A Delsarte–Yudin test of a cyclic code of length 30 and dimension 8 over GF(2) as a ground state of 1/(r² + 1) on S²⁹

N = 256 classical particles lie on the unit sphere in ℝ³⁰, and r is the chord between two. The energy E sums 1/(r² + 1) over all 32640 pairs, and E₀ is its minimum. The candidate is the sequences of length 30 over GF(2) that obey the linear recurrence with characteristic polynomial z⁸ + z⁷ + z⁴ + z³ + z² + 1, with each symbol replaced by ±1 and the whole vector normalized.

Bounds are rounded outwards (lower ones down, upper ones up). Unlike other decimals, differences from a bound (also as percentages) use its printed value.

Words that differ in w places have the inner product 1 − (1/15)w. The code is linear, and listing it gives each word's partners as 18 at w = 10, 30 at w = 12, 15 at w = 14, 128 at w = 15, 15 at w = 16, 30 at w = 18, 18 at w = 20, 1 at w = 30.

With t = x·y = 1 − r²/2, a pair has f(t) = 1/(3 − 2t). The zonal polynomials of S²⁹ are P₁ = t, P₂ = (30t² − 1)/29, P₃ = (32t³ − 3t)/29, P₄ = (1088t⁴ − 192t² + 3)/899, … Decimals are calculated from unrounded values, and then rounded.
t | partners n | f | P₂ | P₃ | P₄
−1 | 1 | 1/5 | 1 | −1 | 1
−1/3 | 18 | 3/11 | 7/87 | −5/783 | −397/72819
−1/5 | 30 | 5/17 | 1/145 | 43/3625 | −1837/561875
−1/15 | 15 | 15/47 | −13/435 | 643/97875 | 0.0024117
0 | 128 | 1/3 | −1/29 | 0 | 3/899
1/15 | 15 | 15/43 | −13/435 | −643/97875 | 0.0024117
1/5 | 30 | 5/13 | 1/145 | −43/3625 | −1837/561875
1/3 | 18 | 3/7 | 7/87 | 5/783 | −397/72819
So E/N = ½ Σ n f = 42.93591. The candidate's structure factors S_k = 1 + Σ n P_k are S₁ = 0, S₂ = 0, S₃ = 0, S₄ = 2.1071, so it's a 3-design. Any configuration's S_k are sums of squares, and for h = Σ c_k P_k,
2E/N = 256c₀ − h(1) + Σ n (f − h) + Σ_(k≥1) c_k S_k.
A bound needs h ≤ f and c₁, c₂, … ≥ 0.

In an ideal 3-design, the 255 partners would have Σt = −1, Σt² = 113/15, Σt³ = −1. Gauss quadrature puts them at the roots of 3375t² + 435t − 98, that is at −0.2466, 0.1177, with weights 85.14, 169.86. Let h touch f nearby. The divided differences of f at −1/4, −1/4, 1/7, 1/7 are
order 0: 2/7, 2/7, 7/19, 7/19
order 1: 8/49, 4/19, 98/361
order 2: 16/133, 56/361
order 3: 32/361
Newton's products expand as
t + 1/4 = 1/4 + P₁
(t + 1/4)² = 23/240 + (1/2) P₁ + (29/30) P₂
(t + 1/4)²(t − 1/7) = 1/336 + (19/224) P₁ + (29/84) P₂ + (29/32) P₃
So h = 29923/88445 + (215/931) P₁ + (1856/12635) P₂ + (29/361) P₃. The slack f − h = (32/361)(t + 1/4)²(t − 1/7)²/(3/2 − t) is nonnegative on [−1, 1). Hence E₀/N ≥ (256c₀ − h(1))/2 = (256 × 29923/88445 − 14089/17689)/2, and
42.9071 ≤ E₀/N ≤ 42.9360.

These bounds differ by 0.0289, which is 13% of the 0.222 saved over random positions. Of the slack, 45.3% comes from t = −1, 2.4% from t = −1/3, 0.8% from t = −1/5, 2.2% from t = −1/15, 16.8% from t = 0, 0.9% from t = 1/15, 2.3% from t = 1/5 and 29.3% from t = 1/3.

Lower degrees give 42.38 (degree 1, contacts at −0.004) and 42.72 (degree 2, contacts at −1, 0.026).